Shifting the density of three strictly correlated dipoles on 8 sites of a square lattice

A finite lattice model has three dipoles, at most one per site. The sites are A (0,0), B (0,1), C (3,0), D (4,0), E (2,1), F (3,1), G (3,2), H (4,2):

  A     C D
  B   E F
        G H

The dipolar pair energy 400/r³ is rounded to w = 400, 141, 50, 36, 15, 13, 9, 6, 6, 4 at squared distances r² = 1, 2, 4, 5, 9, 10, 13, 16, 17, 20. For 0 ≤ x ≤ 1 the mean occupations are ρ = A 0.3, B 0.3, C 0.3, D 0.5, E 0.2, F 0.4, G 1 − x, H x. A plan is a mixture of configurations (lists of occupied sites) with these means, and V(x) is the least mean repulsion of any plan.

The pair energies are
    B  C   D   E   F   G   H
A 400 15   6  36  13   9   4
B     13   6  50  15  13   6
C        400 141 400  50  36
D             36 141  36  50
E                400 141  36
F                    400 141
G                        400

Lower bounds. For a potential u on the sites, let c be the least of repulsion minus summed u over the 56 configurations. Averaging over a plan gives V(x) ≥ c + Σ u_i ρ_i(x), a line of slope u_H − u_G. Each u below is optimal at the stated x, and a configuration that attains c is in brackets.
1. At x = 0, u = (0, 4, 176, 155, 162, 526, 419, 155) has c = 51 − 574 = −523 (ADG) and Σuρ = 793.3 − 264x, so V ≥ 270.3 − 264x.
2. At x = 1, u = (0, 2, 167, 174, 62, 272, 167, 176) has c = 51 − 341 = −290 (ADG) and Σuρ = 425.9 + 9x, so V ≥ 135.9 + 9x.
3. Lines 1 and 2 cross at x ≈ 0.49, where u = (0, 4, 195, 174, 162, 372, 265, 174) has c = 51 − 439 = −388 (ADG) and Σuρ = 592.9 − 91x, so V ≥ 204.9 − 91x.
4. Lines 1 and 3 cross at x ≈ 0.38, where u = (0, 4, 195, 174, 162, 526, 419, 174) has c = 51 − 593 = −542 (ADG) and Σuρ = 808.5 − 245x, so V ≥ 266.5 − 245x.
5. Lines 2 and 3 cross at x = 0.69, where u = (0, 2, 197, 174, 92, 302, 193, 172) has c = 74 − 390 = −316 (ACG) and Σuρ = 478.9 − 21x, so V ≥ 162.9 − 21x.

Upper bounds. At both ends, and wherever the highest line changes, a plan attains it:
x = 0: 0.3 BCG + 0.2 AFG + 0.2 DEG + 0.2 DFG + 0.1 ADG costs 0.3·76 + 0.2·422 + 0.2·213 + 0.2·577 + 0.1·51 = 270.3.
Lines 1 and 4, x = 3.8/19 = 0.2: 0.3 BCG + 0.2 AFH + 0.2 DEG + 0.2 DFG + 0.1 ADG costs 0.3·76 + 0.2·158 + 0.2·213 + 0.2·577 + 0.1·51 = 217.5.
Lines 4 and 3, x = 61.6/154 = 0.4: 0.3 BCG + 0.2 AFH + 0.2 DEG + 0.2 DFH + 0.1 ADG costs 0.3·76 + 0.2·158 + 0.2·213 + 0.2·332 + 0.1·51 = 168.5.
Lines 3 and 5, x = 42/70 = 0.6: 0.3 BCG + 0.2 AFH + 0.2 DEH + 0.2 DFH + 0.1 ADG costs 0.3·76 + 0.2·158 + 0.2·122 + 0.2·332 + 0.1·51 = 150.3.
Lines 5 and 2, x = 27/30 = 0.9: 0.3 BCH + 0.2 AFH + 0.2 DEH + 0.2 DFH + 0.1 ADG costs 0.3·55 + 0.2·158 + 0.2·122 + 0.2·332 + 0.1·51 = 144.
x = 1: 0.3 BCH + 0.2 AFH + 0.2 DEH + 0.2 DFH + 0.1 ADH costs 0.3·55 + 0.2·158 + 0.2·122 + 0.2·332 + 0.1·60 = 144.9.
Mixing neighbouring plans attains it in between, so V is exact throughout. Its greatest sag below its end-to-end chord is 51.64, and relative to that the largest gap was 38% with 2 lines and 12% with 3 or 4.

At a kink two potentials are optimal, so their difference stops a combination of counts n from fluctuating:
x | slope | in every optimal plan
0.2 | −264 → −245 | n(CDH) = 1
0.4 | −245 → −91 | n(FG) = 1
0.6 | −91 → −21 | 36n(C) + 35n(AD) + 34n(BH) − n(G) = 69, and also n(EFG) = 1
0.9 | −21 → 9 | 17n(H) + 15n(ABD) + 2n(G) = 32, and also n(ABDH) = 2
For any bias b between −245 and −91, V(x) − bx is least at x = 0.4.